Delsarte–Yudin bounds for 5 particles on the sphere S² with the double-Gaussian potential exp(−r²) − 0.25 exp(−0.25r²)

N = 5 classical particles lie on the unit sphere in ℝ³, and r is the chord between two. The energy E sums exp(−r²) − 0.25 exp(−0.25r²) over all 10 pairs, and E₀ is its minimum. Particles may coincide.

Bounds are rounded outwards (lower ones down, upper ones up). Gaps and the slack on the trial come from the printed bounds, and shares of the slack are rounded so that they add up.

Write exp(−r²) − 0.25 exp(−0.25r²) as f(t), with t = x·y = 1 − r²/2. The zonal polynomials of S² are P₁ = t, P₂ = (3t² − 1)/2, P₃ = (5t³ − 3t)/2, P₄ = (35t⁴ − 30t² + 3)/8, P₅ = (63t⁵ − 70t³ + 15t)/8, … By the addition theorem, each structure factor S_k = 1 + (2/5) Σ_pairs P_k(t) is a sum of squares. For h = Σ c_k P_k,
E = 12.5 c₀ − 2.5 h(1) + Σ_pairs (f − h) + 2.5 Σ_(k≥1) c_k S_k,
so E₀ ≥ 12.5 c₀ − 2.5 h(1) if h ≤ f and c₁, c₂, … ≥ 0. Numerically f = 0.0874 + 0.318 P₁ + 0.225 P₂ + 0.0885 P₃ + 0.0246 P₄ + 0.00533 P₅ + 0.000951 P₆ + 0.000144 P₇ + (1.90×10⁻⁵) P₈ + … No coefficient with 1 ≤ k ≤ 20 is below −10⁻⁵.

Linear programs find h, and interval arithmetic proves h ≤ f. The dual optimum (uncertified) gives a particle w partners at each contact point t, and its first negative S_k shows the least degree worth trying next.
degree | t (w) with w ≥ 0.01 | f(t) | lower bound | next S_k ≤ −0.002 (k ≤ 30) | seconds
1 | −0.25 (4) | −0.052 | −0.518 | S₂ = −0.63 | 0.06
2 | −1 (0.63), −0.111 (3.4) | −0.074, −0.035 | −0.4110 | S₅ = −0.29 | 0.06
5 | −0.967 (0.67), −0.105 (3.3) | −0.074, −0.034 | −0.4085 | – | 0.07

The best of 300 descents has, numerically, the point group D3h and 2 kinds of site (3 + 2). Its pairs lie at t = −1 (×1), −1/2 (×3), 0 (×6), where f = −0.07365, −0.06830, −0.01630. Its S_k start 0, 0.050, 1.1, 2.0, 0.49, 1.0, 0.33, 2.0. Its verified energy gives −0.4085 ≤ E₀ ≤ −0.3763. Random positions average 0.874, so the correlation energy (the amount that the upper bound saves) is 1.250. Relative to the correlation energy, the gap is 11% at degree 1, 2.8% at 2 and 2.6% at 5.

A short certificate is exactly
h = 0.0203 + 0.17 P₁ + 0.076 P₂,
with h ≤ f proved on 8 subintervals. It has h(1) = 0.2663 against f(1) = 0.75, so E₀ ≥ −0.4120. Its slack on the trial is 0.0357. From unrounded values, S₂ supplies 26.6% of that. The table shares out the rest, assigning the trial's pairs to the nearest local minimum of f − h.
t | P₁, P₂ | f | h | pairs | share of slack
−1 | −1, 1 | −0.0737 | −0.0737 | 1 | 0.1%
−0.113 | −0.113, −0.481 | −0.0353 | −0.0355 | 9 | 73.3%

The same h gives E₀ ≥ 0.01015N² − 0.13315N for every N.
N | lower | upper
3 | −0.309 | −0.204
4 | −0.3702 | −0.3532
5 | −0.4120 | −0.3763
6 | −0.4335 | −0.4165
7 | −0.435 | −0.237